Ising model on the hyperkagome lattice, with J₁, J₂, J₂′, J₂″, J₂‴ and J₃

The infinite hyperkagome lattice has sites (1,−1,−1), (2,0,−1), (−1,1,−1), (1,0,0), (0,1,0), (−1,2,0), (−1,−1,1), (0,0,1), (2,2,1), (0,−1,2), (2,1,2), (1,2,2), repeated with periods (4,0,0), (0,4,0) and (0,0,4), with metric R² = x² + y² + z². Each site has a spin σ = ±1, and H = Σ J σᵢσⱼ, counting each pair once, with couplings labelled by symmetry class.

class | R² | example | pairs per site
1 | 2 | (1,0,0) to (0,1,0) | 2
2 | 6 | (2,0,−1) to (0,1,0) | 2
2′ | 6 | (1,0,0) to (−1,−1,1) | 1
2″ | 6 | (0,1,0) to (2,2,1) | 1
2‴ | 6 | (1,0,0) to (2,2,1) | 1
3 | 8 | (1,0,0) to (3,2,0) | 2

Bound the ground-state energy per site, E₀, for (J₁, J₂, J₂′, J₂″, J₂‴, J₃) = (4, 3, 3, 2, −2, −1), (3, 1, 1, 1, 1, −1) and (8, 3, 1, −9, 6, −8).

With spatial averages C = ⟨σᵢσⱼ⟩, the energy per site is E = 2J₁C₁ + 2J₂C₂ + J₂′C₂′ + J₂″C₂″ + J₂‴C₂‴ + 2J₃C₃. An inequality that holds in every state of a small cluster can be averaged over all the cluster's symmetry images. That makes it a linear constraint on these moments in any configuration, periodic or not. Below, a, b, c, … are the values on a cluster's sites, in order, and brackets give the classes of their pairs. Each step adds a constraint that the last optimum violates, and minimizes E again. The steps were picked from a wider search, with the final certificate known.

For (4, 3, 3, 2, −2, −1), E = 8C₁ + 6C₂ + 3C₂′ + 2C₂″ − 2C₂‴ − 2C₃. Term by term, E ≥ −23 at the moments (C₁, C₂, C₂′, C₂″, C₂‴, C₃) = (−1, −1, −1, −1, 1, 1).
On the triangle a (2,0,−1), b (1,0,0), c (0,1,0) [ab, bc in class 1; ac in 2], ⟨(a+b+c)²⟩ = 3 + 4C₁ + 2C₂ ≥ 1, as the sum is odd, so L₁ = 1 + 2C₁ + C₂ ≥ 0. It was −2 at the last optimum; now linear programming gives E ≥ −15 at (0, −1, −1, −1, 1, 1).
On the triangle a (1,0,0), b (0,1,0), c (−1,−1,1) [ab in 1; bc in 2; ac in 2′], (a+b+c)² ≥ 1 gives L₂ = 1 + C₁ + C₂ + C₂′ ≥ 0. It was −1; now E ≥ −12 at (0, −1, 0, −1, 1, 1).
On (1,0,0), (2,−2,1), (0,0,1) [ac in 1; ab in 2‴; bc in 3], (a−b+c)² ≥ 1 gives L₃ = 1 + C₁ − C₂‴ − C₃ ≥ 0. It was −1; now E ≥ −10 at (0, −1, 0, −1, 1, 0).
On (1,0,0), (3,−1,1), (2,1,2) [all pairs in class 2″], (a+b+c)² ≥ 1 gives L₄ = 1 + 3C₂″ ≥ 0. It was −2; now E ≥ −26/3 at (0, −1, 0, −1/3, 1, 0).
On (1,0,0), (0,1,0), (2,2,1) [ab in 1; bc in 2″; ac in 2‴], (b+c−a)² ≥ 1 gives L₅ = 1 − C₁ + C₂″ − C₂‴ ≥ 0. It was −1/3, but (0, −1, 0, −1/3, 2/3, 1/3) still reaches −26/3.
On (−1,−2,0), (1,0,0), (0,0,1) [bc in 1; ac in 2; ab in 3], (a−b+c)² ≥ 1 gives L₆ = 1 − C₁ + C₂ − C₃ ≥ 0. It was −1/3; now E ≥ −127/15 at (−1/15, −13/15, −1/15, −1/3, 11/15, 1/5).
The certificate is E + 127/15 = (12/5)L₁ + 3L₂ + (7/5)L₃ + (7/15)L₄ + (3/5)L₅ + (3/5)L₆, in which no term is negative. From above, a search of periodic cells suggests σ = −1 only at (0,1,−8), (3,2,−8), (2,1,−6), (1,2,−6), (0,3,−6), (3,1,−5), (0,1,−4), (0,0,−3), (2,1,−2), (1,2,−2), (0,3,−2), (1,0,0), (0,1,0), (0,0,1), (2,2,1), (2,1,2), (1,2,2), (1,0,4), (0,1,4), (3,2,4), (2,2,5), (1,2,6), (1,3,7), (1,0,8), (0,1,8), (3,2,8), (1,2,10), (0,3,10), (3,1,11), (1,3,11), with periods (4,0,0), (0,4,0), (0,0,20) (60-site cell). Per cell 64 of 120, 112 of 120, 32 of 60, 40 of 60, 8 of 60 and 48 of 120 pairs are antiparallel, which matches the optimum, so E₀ = −127/15.
Relative to the ordering energy (a uniformly random configuration’s energy minus this one’s), 127/15, the gap went 172%, 77%, 42%, 18%, 2.4%, 2.4%, 0, and dropping one constraint reopens it to 38% (L₁), 33% (L₂), 22% (L₃), 11% (L₄), 2.4% (L₅) or 2.4% (L₆). For general couplings the multipliers are (2J₁ + 6J₂ − 4J₂′ − J₂‴ + 4J₃)/5 on L₁, J₂′ on L₂, (2J₁ − 4J₂ + J₂′ − J₂‴ − 6J₃)/5 on L₃, (2J₁ − 4J₂ + J₂′ + 5J₂″ + 4J₂‴ − 6J₃)/15 on L₄, (4J₂ + 6J₃ − 2J₁ − J₂′ − 4J₂‴)/5 on L₅ and (4J₂ + J₂‴ − 2J₁ − J₂′ − 4J₃)/5 on L₆. Varying J₂″ alone, the proof holds for J₂″ ≥ 3/5. Below 3/5 the structure is beaten by σ = −1 only at (0,0,1), (3,3,1), (2,1,2), (0,3,2), (2,0,3), (3,1,3), with periods (4,0,0), (0,4,0), (0,0,4) (12-site cell), with moments (0, −1, 0, 0, 1, 0).

For (3, 1, 1, 1, 1, −1), E = 6C₁ + 2C₂ + C₂′ + C₂″ + C₂‴ − 2C₃. With L₁ to L₆, E ≥ −25/3 at (−1, 1, −1, −1/3, −1, 1).
On (1,0,0), (0,1,0), (0,0,1) [all pairs in class 1], (a+b+c)² ≥ 1 gives L₇ = 1 + 3C₁ ≥ 0. It was −2; now E ≥ −19/3 at (−1/3, −1/3, −1/3, −1/3, −1, 1).
On the sites of L₅, (a+b+c)² ≥ 1 gives L₈ = 1 + C₁ + C₂″ + C₂‴ ≥ 0. It was −2/3; now E ≥ −17/3 at (−1/3, −1/3, −1/3, −1/3, −1/3, 1).
The certificate is E + 17/3 = L₁ + L₂ + (2/3)L₇ + L₈ + 2(1 − C₃). Take σ = −1 only where z ≡ 0 mod 2 (12-site cell). Per cell 16 of 24, 16 of 24, 8 of 12, 8 of 12, 8 of 12 and 0 of 24 pairs are antiparallel, which matches the optimum, so E₀ = −17/3.
Relative to the ordering energy, 17/3, the gap went 47%, 12%, 0, and dropping one constraint reopens it to 12% (L₂), 24% (L₇) or 12% (L₈). Dropping just L₁ costs nothing. For general couplings the multipliers are 2J₂ − J₂′ on L₁, J₂′ on L₂, (J₂″ − J₂‴)/3 on L₄, (2J₁ − 4J₂ + J₂′ − J₂‴)/3 on L₇, J₂‴ on L₈ and −2J₃ on (1 − C₃). Varying J₂″ alone, the proof holds for J₂″ ≥ 1.

For (8, 3, 1, −9, 6, −8), E = 16C₁ + 6C₂ + C₂′ − 9C₂″ + 6C₂‴ − 16C₃. With L₁ to L₈, E ≥ −116/3 at (−1/3, −1/3, −1/3, 1, −1, 1).
On (2,0,−1), (0,1,0), (2,2,1) [ab in 2; bc in 2″; ac in 3], (a+b−c)² ≥ 1 gives L₉ = 1 + C₂ − C₂″ − C₃ ≥ 0. It was −4/3; now E ≥ −94/3 at (−1/3, 1, −1, 1, −1, 1).
On the sites of L₃, (a+b−c)² ≥ 1 gives L₁₀ = 1 − C₁ + C₂‴ − C₃ ≥ 0. It was −2/3; now E ≥ −82/3 at (−1/3, 1, −1, 1, −1/3, 1).
On the sites of L₆, (b+c−a)² ≥ 1 gives L₁₁ = 1 + C₁ − C₂ − C₃ ≥ 0. It was −4/3; now E ≥ −74/3 at (−1/3, 1/3, −1, 1, −1, 1/3).
On (−2,0,−1), (−1,2,0), (0,0,1) [bc in 2; ab in 2′; ac in 3], (a+b−c)² ≥ 1 gives L₁₂ = 1 − C₂ + C₂′ − C₃ ≥ 0. It was −2/3; now E ≥ −24 at (−1/3, 1/3, −1/3, 1, −1, 1/3).
On the sites of L₅, (a−b+c)² ≥ 1 gives L₁₃ = 1 − C₁ − C₂″ + C₂‴ ≥ 0. It was −2/3; now E ≥ −212/9 at (−1/3, 1/9, −1/3, 5/9, −7/9, 5/9).
On a (0,1,0), b (−1,2,0), c (0,0,1), d (−2,2,1), e (−2,1,2) [ab, ac, bd, de in 1; bc, be in 2; ad in 2′; ce in 2‴; ae, cd in 3], ⟨(a+b−c+d−e)²⟩ = 5 − 4C₂ + 2C₂′ + 2C₂‴ − 4C₃ ≥ 1, so L₁₄ = 2 − 2C₂ + C₂′ + C₂‴ − 2C₃ ≥ 0. It was −4/9; now E ≥ −208/9 at (−1/3, 1/9, 1/9, 5/9, −7/9, 5/9).
On (1,0,0), (4,1,0), (2,1,2) [ac in 2″; bc in 3; ab in a further class 4′, with R² = 10], (a+b−c)² ≥ 1 gives 1 − C₂″ − C₃ + C₄′ ≥ 0. On a (−2,0,−1), b (1,0,0), c (0,1,0), d (−1,−1,1), e (0,0,1) [bc, be, ce, de in 1; ac, cd in 2; bd in 2′; ad in 2‴; ae in 3; ab in 4′], ⟨(b+c+e−a−d)²⟩ = 5 + 4C₁ − 4C₂ − 2C₂′ + 2C₂‴ − 2C₃ − 2C₄′ ≥ 1, so 2 + 2C₁ − 2C₂ − C₂′ + C₂‴ − C₃ − C₄′ ≥ 0. Adding these two cancels C₄′ and leaves L₁₅ = 3 + 2C₁ − 2C₂ − C₂′ − C₂″ + C₂‴ − 2C₃ ≥ 0. It was −4/9; now E ≥ −760/33 at (−1/3, 1/33, −1/11, 17/33, −9/11, 17/33).
On a (−2,0,−1), b (−3,0,0), c (0,1,0), d (−1,2,0), e (−1,−1,1), f (0,0,1), g (−2,1,2) [ab, cd, cf, ef in 1; ac, ce, df, dg in 2; ad in 2′; be, bg, eg in 2″; ae, fg in 2‴; af, bd, cg in 3; ag, bf in a further class 4, with R² = 10; bc, de in 4′], ⟨(a−b+c+d+e−f−g)²⟩ = 7 − 4C₁ + 2C₂′ − 2C₂″ + 4C₂‴ − 6C₃ ≥ 1, so L₁₆ = 3 − 2C₁ + C₂′ − C₂″ + 2C₂‴ − 3C₃ ≥ 0. It was −4/33; now E ≥ −23 at (−1/3, 0, 0, 1/3, −2/3, 2/3).
The certificate is E + 23 = (27/4)L₇ + (17/2)L₉ + (17/4)L₁₀ + L₁₄ + (1/4)L₁₅ + (1/4)L₁₆. Take σ = +1 only at (2,0,−1), (3,1,−1), (1,3,−1), (−1,−2,0), (0,1,0), (0,0,1), (−2,2,1), (2,2,1), (0,4,1), (2,6,1), (1,−2,2), (0,3,2), (−2,0,3), (2,0,3), (0,0,5), with periods (4,0,4), (0,4,4), (4,4,−4) (36-site cell). Per cell 48 of 72, 36 of 72, 18 of 36, 12 of 36, 30 of 36 and 12 of 72 pairs are antiparallel, which matches the optimum, so E₀ = −23.
Relative to the ordering energy, 23, the gap went 68%, 36%, 19%, 7.2%, 4.3%, 2.4%, 0.48%, 0.13%, 0, and dropping one constraint reopens it to 11% (L₇), 34% (L₉), 2.7% (L₁₀), 0.48% (L₁₅) or 0.13% (L₁₆). Dropping just L₁₄ costs nothing. As C₃ = 2/3 + (1/12)L₇ − (3/2)L₉ − (7/4)L₁₀ − L₁₄ + (1/4)L₁₅ + (5/4)L₁₆, any configuration within ε of E₀ has 2/3 − ε ≤ C₃ ≤ 2/3 + 5ε.

The searches whose results were kept took 0.1 s, with candidate clusters and inequalities already listed.